Replacing the long-range repulsion in borepin by a short-range lower bound

The molecule is C₆H₇B, with the SMILES B1C=CC=CC=C1. Its seven heavy atoms, numbered in that order, have one π orbital each, and the seven bonds are 1–2–…–7 and 1–7. The Hamiltonian is H = −t Σ hᵢⱼ + Σ εᵢnᵢ + U Σ nᵢ↑nᵢ↓ + Σ Vᵢⱼ(nᵢ − zᵢ)(nⱼ − zⱼ), where hᵢⱼ = Σσ (c†ᵢσ cⱼσ + h.c.) hops along a bond. Here t = 2.4 eV and U = 8 eV. The site energy εᵢ is 7 eV on boron 1, and 0 elsewhere. The core charge zᵢ is 0 on atom 1, and 1 elsewhere. The geometry is idealized as flat, with bonds of 1.4 Å and regular rings. The last sum has each pair of atoms once. At r Å apart, Vᵢⱼ is the screened form U/(2√(1 + 0.6117r²)) rounded to 0.01 eV, which at the shortest distances gives 2.70 eV at 1.40 Å, 1.81 eV at 2.52 Å and 1.51 eV at 3.146 Å.

E₀ is the lowest energy of this finite Pariser–Parr–Pople model with six π electrons. How much of the repulsion can a short-range model keep, while staying below it as an operator?

Bounds are rounded outwards (lower ones down, upper ones up), and the uniform repulsion W is rounded down. Errors come from the printed numbers, and those marked ≤ are rounded up.

Up to one-body terms the repulsion is ½Σᵢⱼ Vᵢⱼnᵢnⱼ, with Vᵢᵢ = U. Its rows for inequivalent atoms are:
atom 1: 8.00, 2.70, 1.81, 1.51, 1.51, 1.81, 2.70
atom 2: 2.70, 8.00, 2.70, 1.81, 1.51, 1.51, 1.81
atom 3: 1.81, 2.70, 8.00, 2.70, 1.81, 1.51, 1.51
atom 4: 1.51, 1.81, 2.70, 8.00, 2.70, 1.81, 1.51

Put xᵢ = nᵢ − ρᵢ, with ρ = (0.38, 0.93, 0.93, 0.95, 0.95, 0.93, 0.93) rounded from the symmetry-averaged density of H's numerical ground state, so that Σxᵢ = 0; all eigenvalues below are on such neutral vectors. If V − W is positive semidefinite on them, dropping ½x·(V − W)x can only lower the energy. This is Onsager's argument, and it leaves the repulsion W and a one-body potential. The simpler model's ground state, tried in the full H, also gives an upper bound. A uniform on-site W can be as large as V's least eigenvalue, 4.720 eV. With W = 4.71 eV, the dropped term's mean in H's numerical ground state is spread over V's eigenvectors as follows.

eigenvalue v | ⟨x²⟩ along it | ½(v − 4.71)⟨x²⟩
4.720 (2 modes together) | 1.1647 | 0.006
5.420 (2 modes together) | 0.8087 | 0.287
7.840 (2 modes together) | 0.3721 | 0.582

A small semidefinite program then chooses, for each of three ranges, a W that is positive semidefinite on neutral vectors and makes that mean nearly least, and V − W ⪰ 0 is checked exactly after rounding. The table has one entry of each symmetry class where some W isn't 0.

atom or pair | V | W on-site | W up to one bond | W up to two bonds
1 | 8.00 | 4.53 | 5.76 | 6.49
2 | 8.00 | 4.84 | 5.59 | 6.49
3 | 8.00 | 4.66 | 5.59 | 6.49
4 | 8.00 | 4.72 | 5.68 | 6.49
1–2 | 2.70 | 0 | 0.55 | 1.19
2–3 | 2.70 | 0 | 0.46 | 1.19
3–4 | 2.70 | 0 | 0.52 | 1.19
4–5 | 2.70 | 0 | 0.55 | 1.19
1–3 | 1.81 | 0 | 0 | 0.30
2–4 | 1.81 | 0 | 0 | 0.30
2–7 | 1.81 | 0 | 0 | 0.30
3–5 | 1.81 | 0 | 0 | 0.30

Each interacting model's energy is certified by Cholesky factorization in every spin sector, in about 0.3 s. The best determinant found, which breaks spin symmetry with |n↑ − n↓| up to 0.15, gives −11.6345 eV, which is 1.3262 eV above the last row's upper bound. Errors are measured from that bound, as shares of this correlation energy.

W | largest eigenvalue of V − W | dropped term's mean in H's state | Σ⟨nᵢ↑nᵢ↓⟩ in the simpler model | E₀ ≥ | E₀ ≤ | lower bound's error
none (Hartree) | 7.84 | 6.399 | 1.30 | −20.8739 | −11.3865 | 597%
uniform on-site | 3.13 | 0.875 | 0.93 | −13.8958 | −12.8942 | 71%
on-site | 3.15 | 0.870 | 0.93 | −13.8907 | −12.8942 | 70%
up to one bond | 1.65 | 0.297 | 0.89 | −13.2690 | −12.9490 | 23%
up to two bonds | 0.00 | 0.000 | 0.87 | −12.9608 | −12.9607 | ≤0.01%
all of V | 0.00 | 0.000 | 0.87 | −12.9608 | −12.9607 | –

Cutting V off in the fluctuations x, while keeping the one-body potential, isn't safe. Taking U alone or U and the bonds' Vᵢⱼ as W leaves least eigenvalues of −3.28 and −3.53 eV in V − W, and gives energies of about −10.327 and −12.789 eV, both above E₀.